A donor in a square quantum well in a strong magnetic field

A unit charge sits at the origin, and the electron is kept to −1 < z < 3 by hard walls, with no image forces. In effective atomic units the nonrelativistic electron has H = ½(p + A)² − 100 − 1/r, with A = 100(−y, x, 0), so B = 200, and the lowest Landau level is at 0. In the 3D continuum, enclose E, the second level with L_z = −1.

Bounds, including those on constants and percentages, are rounded outwards (lower ones down, upper ones up), as are the least and greatest depths. Gaps and percentages come from the printed numbers.

Binding is measured from the empty well's second level, (1/8)π² ≈ 1.233701.

The Landau level n costs 200n. Let Vₙ(z) be the attraction's element between levels 0 and n. A unit charge at the origin has V₀ = 10·[(1 − 2ζ²)g + 2ζ]/2, with ζ = 10·|z| and g = √π exp(ζ²) erfc ζ. That peaks at ½√(100π) ≤ 8.87, where (Vₙ/V₀)² = 1/8, 3/64 and 25/1024 for n = 1, 2, 3, and falls as 1/|z| − 0.01/|z|³. On n ≥ 1, a computed matrix norm gives 1/r ≤ 0.73n√B, so the attraction and E use at most 0.73/√200 + 1.2338/200 ≤ 0.058 of those levels' cost. Completing the square on them puts E between the second levels of the 1D wells V₀ and
  W = V₀ + Y/0.942,  Y = Σ Vₙχₙ over all n ≥ 1.
Freezing z gives χₙ = Vₙ/(200n), and Schur's test allows the smoothed χₙ = (200n + ½p_z²)⁻¹Vₙ, taken on the whole line. The table's Y is summed from unrounded Vₙ.
z | axial attraction | V₀ | V₁ | V₂ | frozen Y | smoothed Y
0 | ∞ | 8.86 | 3.13 | 1.9 | 0.066 | 0.048
0.025 | 40.0 | 8.47 | 2.77 | 1.6 | 0.048 | 0.039
0.05 | 20.0 | 7.73 | 2.17 | 1.1 | 0.028 | 0.025
0.1 | 10.0 | 6.21 | 1.23 | 0.46 | 0.0082 | 0.0092
0.2 | 5.00 | 4.16 | 0.422 | 0.091 | 9.1e-4 | 0.0012
0.5 | 2.00 | 1.93 | 0.0480 | 0.0029 | 1.2e-5 | 1.3e-5
2 | 0.500 | 0.499 | 8.74e-4 | 4.0e-6 | 3.8e-9 | 3.8e-9

The nodes of u″ = −q²u, q² = 2(depth + ε), count the levels below ε. Take ε = −0.29 with the frozen W's greatest depth in each step, and ε = 0.05 with V₀'s least. Start from u(−1) = 0, and carry q and u′/u unrounded.
z | greatest | q | final u′/u | least | q | final u′/u
−1 to −0.5 | 1.93 | 1.81 | 1.42 | 0.99 | 1.44 | 1.64
−0.5 to −0.3 | 3.04 | 2.35 | 0.178 | 1.92 | 1.98 | 0.600
−0.3 to −0.19 | 4.32 | 2.84 | −0.724 | 3.02 | 2.48 | −0.0864
−0.19 to −0.11 | 5.96 | 3.37 | −1.76 | 4.3 | 2.95 | −0.801
−0.11 to −0.03 | 8.39 | 4.02 | −3.63 | 5.93 | 3.46 | −1.91
−0.03 to 0.1 | 8.94 | 4.16 | −12.9 | 6.2 | 3.54 | −4.99
0.1 to 0.4 | 6.23 | 3.45 | 3.54 (after a node) | 2.36 | 2.20 | 8.80 (after a node)
0.4 to 0.6 | 2.37 | 2.04 | 1.52 | 1.62 | 1.83 | 2.85
0.6 to 0.8 | 1.63 | 1.64 | 0.732 | 1.22 | 1.59 | 1.46
0.8 to 1 | 1.24 | 1.38 | 0.297 | 0.99 | 1.44 | 0.795
1 to 1.2 | 0.994 | 1.19 | 0.00955 | 0.826 | 1.32 | 0.375
1.2 to 1.4 | 0.83 | 1.04 | −0.209 | 0.708 | 1.23 | 0.0607
1.4 to 1.7 | 0.711 | 0.918 | −0.501 | 0.585 | 1.13 | −0.329
1.7 to 2 | 0.588 | 0.772 | −0.806 | 0.498 | 1.05 | −0.745
2 to 3 | 0.501 | 0.650 | −22.6 | 0.332 | 0.874 | 92.9 (after a node)
With 1 and 2 nodes, −0.29 ≤ E ≤ 0.05.

With fine steps, and χ₁ to χ_N smoothed and used in the trial f(z)(|0⟩ + Σχₙ|n⟩):
N | lower | upper | gap/binding | seconds
0 | −0.10326 | −0.10264 | 0.046% | 0.2
1 | −0.10320 | −0.10299 | 0.016% | 0.2
3 | −0.10320 | −0.10305 | 0.011% | 0.2
10 | −0.10319 | −0.10307 | 0.0090% | 0.2
40 | −0.10319 | −0.10307 | 0.0090% | 0.2
Relative gaps use the electron's binding energy at the best upper bound, 1.336771. The adiabatic approximation, which keeps V₀ alone, has its level between −0.10272 and −0.10264. So the fine steps account for a gap of at most 0.0060%, and that approximation misses between 0.026% and 0.042% of the binding.

The adiabatic state has ⟨V₀⟩ ≈ 1.03, ⟨z⟩ ≈ 1.3 and √⟨z²⟩ ≈ 1.49 (uncertified), and rms distance from the axis √(4/200) ≈ 0.141.

Varying B:
B | lower | upper
200 | −0.10319 | −0.10307
600 | −0.169660 | −0.169570
1400 | −0.205254 | −0.205167
3000 | −0.229506 | −0.229420
6000 | −0.247073 | −0.246986